Testing a trial state with one node for a well between two plateaus

(a) A particle on the line has H = −d²/dx² + V with V = −tanh³x + 20 tanh²x + 4 tanh x (ħ²/2m = 1). E₀ < E₁ < … are its levels. Put t = tanh x ∈ (−1, 1), so that t′ = 1 − t² and V = −t³ + 20t² + 4t, which tends to 17 on the left and 23 on the right. The state ψ = (1/3 + t)φ with φ = e^(−x) sech⁵x has as many nodes as the eigenfunction of E₁, and mean energy C. Prove or refute the claim E₁ ≤ C.
(b) A particle on the line has H = −d²/dx² + V with V = −4 tanh³x + 20 tanh²x + 4 tanh x (ħ²/2m = 1). Put t = tanh x ∈ (−1, 1), so that t′ = 1 − t² and V = −4t³ + 20t² + 4t, which tends to 20 on the left and 20 on the right. The state ψ = (1/4 + t)φ with φ = sech⁴x has as many nodes as the eigenfunction of E₁, and mean energy C. The rest is as in (a).

Bounds are rounded outwards (lower ones down, upper ones up), and C is rounded towards E₁. Gaps and percentages come from the rounded numbers as printed.

(a) The variational principle covers the trial state only if it is orthogonal to the exact lowest state. Here ψ′/φ = −6t² − 8t/3 + 2/3. Averaging over the normalized φ², (n + 10)⟨tⁿ⁺¹⟩ = n⟨tⁿ⁻¹⟩ − 2⟨tⁿ⟩, so ⟨t⟩ = −1/5, ⟨t²⟩ = 7/55, ⟨t³⟩ = −3/55, ⟨t⁴⟩ = 27/715 and ⟨t⁵⟩ = −3/143. Then
  norm = ⟨t² + 2t/3 + 1/9⟩ = 7/55 − 2/15 + 1/9 = 52/495
  kinetic = ⟨36t⁴ + 32t³ − 8t²/9 − 32t/9 + 4/9⟩ = 972/715 − 96/55 − 56/495 + 32/45 + 4/9 = 128/195
  potential = ⟨−t⁵ + 58t⁴/3 + 155t³/9 + 44t²/9 + 4t/9⟩ = 3/143 + 522/715 − 31/33 + 28/45 − 4/45 = 148/429
so C = (128/195 + 148/429)/(52/495) = 1611/169 < 9.533.

The Rosen–Morse potential V₀ = 20t² + 16t/5 has levels eₙ = 20 − (4 − n)² − (64/25)/(4 − n)² while 4 − n > 2√10/5, and a continuum from 84/5. Since
  V − V₀ + 3/10 = −t³ + 4t/5 + 3/10 = (t + 1/2)²(1 − t) + (1/20)(t + 1) ≥ 0
min–max gives E₁ ≥ 2411/225 − 3/10 = 4687/450. That exceeds C, so the claim is false.

A second Ritz value is always an upper bound. Take φ = e^(−x/2) sech³x and the orthogonal χ = (t + 1/6)φ. Matrix elements are taken as (g, Hh) = ∫(g′h′ + Vgh). Averaging over the normalized φ², (n + 6)⟨tⁿ⁺¹⟩ = n⟨tⁿ⁻¹⟩ − ⟨tⁿ⟩, so ⟨t⟩ = −1/6, ⟨t²⟩ = 1/6, ⟨t³⟩ = −1/16, ⟨t⁴⟩ = 1/16 and ⟨t⁵⟩ = −1/32. Then
  (φ, Hφ) = ⟨−t³ + 29t² + 7t + 1/4⟩ = 1/16 + 29/6 − 7/6 + 1/4 = 191/48
  (φ, Hχ) = ⟨−t⁴ + 191t³/6 + 37t²/3 − 19t/12 − 11/24⟩ = −1/16 − 191/96 + 37/18 + 19/72 − 11/24 = −55/288
  (χ, Hχ) = ⟨−t⁵ + 107t⁴/3 + 671t³/36 − 40t²/9 − 31t/18 + 121/144⟩ = 1/32 + 107/48 − 671/576 − 20/27 + 31/108 + 121/144 = 2561/1728
  ‖χ‖² = ⟨t² + t/3 + 1/36⟩ = 1/6 − 1/18 + 1/36 = 5/36
The Ritz values solve (E − 191/48)(E − 2561/240) = 605/2304, so E₀ ≤ 293/40 − √((803/240)² + 605/2304) < 3.941 and E₁ ≤ 293/40 + √((803/240)² + 605/2304) < 10.710.

So 10.415 ≤ E₁ ≤ 10.710, a gap of 4.3% of the spacing E₁ − E₀ (6.91). Numerically (uncertified) E₁ ≈ 10.7000. On the same scale the lower bound misses it by 4.1%, and the upper by 0.14%.

(b) Here ψ′/φ = −5t² − t + 1. Averaging over the normalized φ², (n + 8)⟨tⁿ⁺¹⟩ = n⟨tⁿ⁻¹⟩, so ⟨t⟩ = 0, ⟨t²⟩ = 1/9, ⟨t³⟩ = 0, ⟨t⁴⟩ = 1/33 and ⟨t⁵⟩ = 0. Then
  norm = ⟨t² + t/2 + 1/16⟩ = 1/9 + 1/16 = 25/144
  kinetic = ⟨25t⁴ + 10t³ − 9t² − 2t + 1⟩ = 25/33 − 1 + 1 = 25/33
  potential = ⟨−4t⁵ + 18t⁴ + 55t³/4 + 13t²/4 + t/4⟩ = 6/11 + 13/36 = 359/396
so C = (25/33 + 359/396)/(25/144) = 2636/275 < 9.586.

The Rosen–Morse potential V₀ = 20t² + t has levels eₙ = 20 − (4 − n)² − (1/4)/(4 − n)² while 4 − n > √2/2, and a continuum from 19. Since
  V − V₀ + 1 = −4t³ + 3t + 1 = 4(1 − t)(t + 1/2)² ≥ 0
min–max gives E₁ ≥ 395/36 − 1 = 359/36. That exceeds C, so the claim is false.

Take φ = e^(−x/3) sech³x and the orthogonal χ = (t + 1/9)φ. Averaging over the normalized φ², (n + 6)⟨tⁿ⁺¹⟩ = n⟨tⁿ⁻¹⟩ − (2/3)⟨tⁿ⟩, so ⟨t⟩ = −1/9, ⟨t²⟩ = 29/189, ⟨t³⟩ = −23/567, ⟨t⁴⟩ = 829/15309 and ⟨t⁵⟩ = −911/45927. Then
  (φ, Hφ) = ⟨−4t³ + 29t² + 6t + 1/9⟩ = 92/567 + 841/189 − 2/3 + 1/9 = 2300/567
  (φ, Hχ) = ⟨−4t⁴ + 284t³/9 + 86t²/9 − 20t/9 − 26/81⟩ = −3316/15309 − 6532/5103 + 2494/1701 + 20/81 − 26/81 = −1600/15309
  (χ, Hχ) = ⟨−4t⁵ + 316t⁴/9 + 1112t³/81 − 496t²/81 − 100t/81 + 676/729⟩ = 3644/45927 + 261964/137781 − 25576/45927 − 14384/15309 + 100/729 + 676/729 = 213376/137781
  ‖χ‖² = ⟨t² + 2t/9 + 1/81⟩ = 29/189 − 2/81 + 1/81 = 80/567
The Ritz values solve (E − 2300/567)(E − 13336/1215) = 32000/413343, so E₀ ≤ 63926/8505 − √((29426/8505)² + 32000/413343) < 4.046 and E₁ ≤ 63926/8505 + √((29426/8505)² + 32000/413343) < 10.988.

So 9.972 ≤ E₁ ≤ 10.988, a gap of 14% of the spacing E₁ − E₀ (7.10). Numerically (uncertified) E₁ ≈ 10.9747. On the same scale the lower bound misses it by 14%, and the upper by 0.19%.